Exactly solvable pieces for the mixed-spin (1/2, 3/2) Heisenberg model on a bond-depleted checkerboard lattice, J = (1, 1)

Spins 1/2 (A and B sites) and 3/2 (C sites) sit on an infinite checkerboard lattice with 1/2 of its bonds removed. Its 2D cell has four sites (A, B1, B2, C), and B1(1,0) is B1 shifted by (1,0) cells. Each cell's six bonds form two symmetry classes:
class 1, J₁ = 1: A–B1, A–B1(1,0), A–B2, A–B2(1,0) (making one-dimensional strands)
class 2, J₂ = 1: A–C, A–C(0,1) (making chains)
H = Σ J Sᵢ·Sⱼ counts each bond once, with ħ = 1. Bound the ground-state energy per site, e.

Decimal bounds are rounded outwards (lower ones down, upper ones up). Gaps and percentages come from the printed numbers.

Let cₖ be the mean of ⟨S·S⟩ over class k. The classes have 1 and 1/2 bonds per site, so e = c₁ + (1/2)c₂. An operator inequality on a small piece, averaged over its symmetry copies, constrains c₁ and c₂ in any state. Minimizing e under such constraints gives a lower bound. A piece's sites are numbered as listed, and a sum of spins shares its letter with its quantum number.

Single bonds allow −3/4 ≤ c₁ ≤ 1/4 for spins 1/2 and 1/2 and −5/4 ≤ c₂ ≤ 3/4 for spins 1/2 and 3/2, so e ≥ −11/8, with the optimum c = (−3/4, −5/4).

Stars.
(a) On the six-arm star {A, B1, B2, B1(1,0), B2(1,0), C, C(0,1)}, K = S₂+…+S₇ and T = S₁+K give S₁·K = (1/2)T(T+1) − (1/2)K(K+1) − 3/8, with minimum −3 at (K, T) = (5, 9/2) (next −5/2 at (4, 7/2), then −2 at (3, 5/2)). Its bonds 1–2, 1–3, 1–4, 1–5 (class 1) and 1–6, 1–7 (class 2) give 4c₁ + 2c₂ ≥ −3, which the last optimum's −11/2 violates.
By (a), e = (1/4)(4c₁ + 2c₂) ≥ −3/4, now at c = (−1/4, −1).

Complete multipartite pieces.
(b) On the square {A, A(1,0), B1(1,0), B2(1,0)} (opposite corners first), K = S₁+S₂, L = S₃+S₄ and T = K+L give K·L = (1/2)T(T+1) − (1/2)L(L+1) − (1/2)K(K+1), with minimum −2 at (K, L, T) = (1, 1, 0) (next −1 at (1, 1, 1)). Its four bonds of class 1 give 4c₁ ≥ −2, which the last optimum's −1 satisfies.
They gain nothing, as c = (−1/4, −1) still satisfies the one inequality kept for these pieces.

Trial states give upper bounds.
Put B1, B2 and C down and A up in every cell. Then 4 of 4 and 2 of 2 bonds are antiparallel, so c = (−1/4, −3/4) and e ≤ −5/8 = −0.625.
On each antiparallel bond, with i up and j down, now apply exp(−2iθ SˣᵢSʸⱼ), and write s = sin θ, u = cos θ. These gates commute, and a partner of spin S shortens a site's mean spin by u^(2S). Summing 2S over a site's partners gives m = 10 (A) and 2 (B1, B2, C). With g = uᵐ⁻¹, a gated bond's ⟨S·S⟩ is multiplied by gᵢgⱼ + s(gᵢ + gⱼ):
  c₁ = −(1/4)u¹⁰ − (1/4)su − (1/4)su⁹
  c₂ = −(3/4)u¹⁰ − (3/4)su − (3/4)su⁹
At s = 0.18, c ≈ (−0.2951, −0.8853) and e ≤ −0.7377.

Each row keeps the pieces above it, except in the last column. Gaps run from the exact fractions above to the −0.7377 of the gated state, relative to its magnitude.
pieces added | inequalities kept for these pieces (the strongest for each left side) | e ≥ | gap | e ≥ from these and single bonds
single bonds | 4 | −1.3750 | 86% | −1.3750
stars | 6 | −0.7500 | 1.7% | −0.7500
complete multipartite pieces | 1 | −0.7500 | 1.7% | −1.1250
The last column also rests on:
  for complete multipartite pieces, e = (1/2)c₂ + (1/4)(4c₁) ≥ −5/8 − 1/2 = −9/8
Of the inequalities kept in all rows together, five aren't printed above, as no bound in the table needs them.

So −0.7500 ≤ e ≤ −0.7377. With e ≤ −0.7377, the inequalities above force −0.500 ≤ c₁ ≤ −0.112; c₂ ≤ −0.475.

Varying J₂ alone also uses:
  4c₁ ≥ −3/2, from equal weights on the four-arm star {A, B1, B2, B1(1,0), B2(1,0)}
  2c₁ + 2c₂ ≥ −5/2, from equal weights on the four-arm star {A, B1, B2, C, C(0,1)}
The bound is then a broken line:
J₂ | optimal c | e ≥
0 to 1 | (−3/8, −3/4) | −3/8 − (3/8)J₂
1 to 2 | (−1/4, −1) | −1/4 − (1/2)J₂